A sum of squares for the transverse-field Ising model on a square with a triangular roof

Each site has a spin ½ with Pauli matrices X, Y, Z, and a string is a product of these. Enclose the lowest eigenvalue E₀ of
  (a) H = −4Z₁Z₂ − 4Z₁Z₄ − 3Z₁Z₅ − 4Z₂Z₃ − 3Z₂Z₅ − Z₃Z₄ − 2X₁ − 2X₂ − 3X₃ − 3X₄ − 3X₅
  (b) H = 2Z₁Z₂ + 2Z₁Z₄ + 2Z₁Z₅ + 2Z₂Z₃ + 2Z₂Z₅ + 4Z₃Z₄ − 4X₁ − 4X₂ − X₃ − X₄ − X₅

Bounds are rounded outwards (lower ones down, upper ones up). Unless stated otherwise, percentages come from the rounded numbers as printed.

(a) Giving each term its own lowest eigenvalue, E₀ ≥ −32. The aim is to write the energy as a constant plus squares A†A, whose means cannot be negative. H is unchanged by the site permutation (1 2)(3 4). Average the ground state over the group that this generates, and write ≃ between operators that then have equal means. Then H ≃ −4Z₁Z₂ − 8Z₁Z₄ − 6Z₁Z₅ − Z₃Z₄ − 4X₁ − 6X₃ − 3X₅. In A†A, two strings with real coefficients leave a cross term only if they commute, and a relative factor i reverses that. Take
  A₁ = 2 − 4X₂ − 4iZ₁Y₂ − iZ₂Y₅
    A₁†A₁ = 37 − 16X₂ − 32Z₁Z₂ + 8Y₂Y₅ ≃ 37 − 16X₁ − 32Z₁Z₂ + 8Y₁Y₅
  A₂ = 6Z₂ − 6Z₅ − 2iY₂ + 3iY₅
    A₂†A₂ = 85 − 72Z₂Z₅ − 24X₂ − 36X₅ − 12Y₂Y₅ ≃ 85 − 72Z₁Z₅ − 24X₁ − 36X₅ − 12Y₁Y₅
  A₃ = 8Z₂ + Z₄ − 12Z₃ + 6iY₃
    A₃†A₃ = 245 + 16Z₂Z₄ − 192Z₂Z₃ − 24Z₃Z₄ − 144X₃ ≃ 245 + 16Z₁Z₃ − 192Z₁Z₄ − 24Z₃Z₄ − 144X₃
Let W = 3A₁†A₁ + 2A₂†A₂ + A₃†A₃, and compare it with the energy term by term:
operator | coefficient in W | in 24H
Z₁Z₂ | 3·(−32) = −96 | −96
Z₁Z₄ | −192 | −192
Z₁Z₅ | 2·(−72) = −144 | −144
Z₃Z₄ | −24 | −24
X₁ | 3·(−16) + 2·(−24) = −96 | −96
X₃ | −144 | −144
X₅ | 2·(−36) = −72 | −72
Y₁Y₅ | 3·8 + 2·(−12) = 0 | 0
Z₁Z₃ | 16 | 0
1 | 3·37 + 2·85 + 245 = 526 | 0
So 24H ≃ W − 526 − 16Z₁Z₃. As ⟨W⟩ ≥ 0 and no string's mean exceeds 1 in size, E₀ ≥ (−526 − 16)/24 = −271/12 ≥ −22.5834.

For an upper bound, take these blocks side by side (unnormalized, with Z = 1 on ↑):
  7|↑↑⟩ + |↑↓⟩ + |↓↑⟩ on sites 1 and 2, with ⟨X₁⟩ = ⟨X₂⟩ = 14/51, ⟨Z₁⟩ = ⟨Z₂⟩ = 49/51, ⟨Z₁Z₂⟩ = 47/51
  7|↑↑⟩ + 2|↑↓⟩ + 2|↓↑⟩ + |↓↓⟩ on sites 3 and 4, with ⟨X₃⟩ = ⟨X₄⟩ = 16/29, ⟨Z₃⟩ = ⟨Z₄⟩ = 24/29, ⟨Z₃Z₄⟩ = 21/29
  4|↑⟩ + |↓⟩ on site 5, with ⟨X₅⟩ = 8/17, ⟨Z₅⟩ = 15/17
A term's mean is the product of its parts' means in the blocks. This gives ⟨H⟩ = −4·(47/51) − 4·(49/51)·(24/29) − 3·(49/51)·(15/17) − 4·(49/51)·(24/29) − 3·(49/51)·(15/17) − 21/29 − 2·(14/51) − 2·(14/51) − 3·(16/29) − 3·(16/29) − 3·(8/17) ≤ −21.6781.

Hence −22.5834 ≤ E₀ ≤ −21.6781, a gap of 4.2% of the trial energy's depth below the spectrum's mean (at 0). Numerically (uncertified) E₀ ≈ −21.9237, so the lower bound has 73% of the slack. Of the unrounded lower bound's slack in the ground state, in shares rounded to add up, the squares in turn hold 40%, 13%, 27%, and the leftover terms 20%.

(b) Term by term, E₀ ≥ −25. Average as before. Then H ≃ 2Z₁Z₂ + 4Z₁Z₄ + 4Z₁Z₅ + 4Z₃Z₄ − 8X₁ − 2X₃ − X₅. Take
  A₁ = 8 + 2Z₁Z₂ + 2Z₁Z₄ + 3Z₁Z₅ − 7X₁ − 2Z₁Z₃
    A₁² = 134 + 32Z₁Z₂ + 32Z₁Z₄ + 48Z₁Z₅ − 112X₁ − 32Z₁Z₃ + 8Z₂Z₄ + 12Z₂Z₅ − 8Z₂Z₃ + 12Z₄Z₅ − 8Z₃Z₄ − 12Z₃Z₅ ≃ 134 + 32Z₁Z₂ + 24Z₁Z₄ + 60Z₁Z₅ − 112X₁ − 24Z₁Z₃ − 8Z₃Z₄
  A₂ = 8 + 2Z₂Z₃ + 8Z₃Z₄ + iZ₂Y₃ − 4iY₃Z₄ + 2Z₂Z₄
    A₂†A₂ = 153 + 64Z₂Z₃ + 136Z₃Z₄ + 56Z₂Z₄ − 60X₃ ≃ 153 + 64Z₁Z₄ + 136Z₃Z₄ + 56Z₁Z₃ − 60X₃
Let W = 2A₁² + A₂†A₂:
operator | in W | in 30H
Z₁Z₂ | 2·32 = 64 | 60
Z₁Z₄ | 2·24 + 64 = 112 | 120
Z₁Z₅ | 2·60 = 120 | 120
Z₃Z₄ | 2·(−8) + 136 = 120 | 120
X₁ | 2·(−112) = −224 | −240
X₃ | −60 | −60
X₅ | 0 | −30
Z₁Z₃ | 2·(−24) + 56 = 8 | 0
1 | 2·134 + 153 = 421 | 0
So 30H ≃ W − 421 − 4Z₁Z₂ + 8Z₁Z₄ − 16X₁ − 30X₅ − 8Z₁Z₃. Thus E₀ ≥ (−421 − 4 − 8 − 16 − 30 − 8)/30 = −487/30 ≥ −16.2334.

For an upper bound, take these blocks side by side:
  |↑↑↑⟩ + 2|↑↑↓⟩ + |↑↓↑⟩ + |↑↓↓⟩ + 3|↓↑↑⟩ + 3|↓↑↓⟩ + 2|↓↓↑⟩ + |↓↓↓⟩ on sites 1, 2 and 5, with ⟨X₁⟩ = ⟨X₂⟩ = 4/5, ⟨Z₁⟩ = −8/15, ⟨Z₂⟩ = 8/15, ⟨X₅⟩ = 14/15, ⟨Z₁Z₂⟩ = −1/3, ⟨Z₁Z₅⟩ = ⟨Z₂Z₅⟩ = −1/5
  |↑↑⟩ + 7|↓↑⟩ + |↓↓⟩ on sites 3 and 4, with ⟨X₃⟩ = ⟨X₄⟩ = 14/51, ⟨Z₃⟩ = −49/51, ⟨Z₄⟩ = 49/51, ⟨Z₃Z₄⟩ = −47/51
This gives ⟨H⟩ = 2·(−1/3) + 2·(−8/15)·(49/51) + 2·(−1/5) + 2·(8/15)·(−49/51) + 2·(−1/5) + 4·(−47/51) − 4·(4/5) − 4·(4/5) − 14/51 − 14/51 − 14/15 = −2308/153 ≤ −15.0849.

Hence −16.2334 ≤ E₀ ≤ −15.0849, a gap of 7.6% of the trial energy's depth below the spectrum's mean (at 0). Numerically E₀ ≈ −15.3202, so the lower bound has 80% of the slack. The squares hold 31%, 4%, and the leftover terms 65%.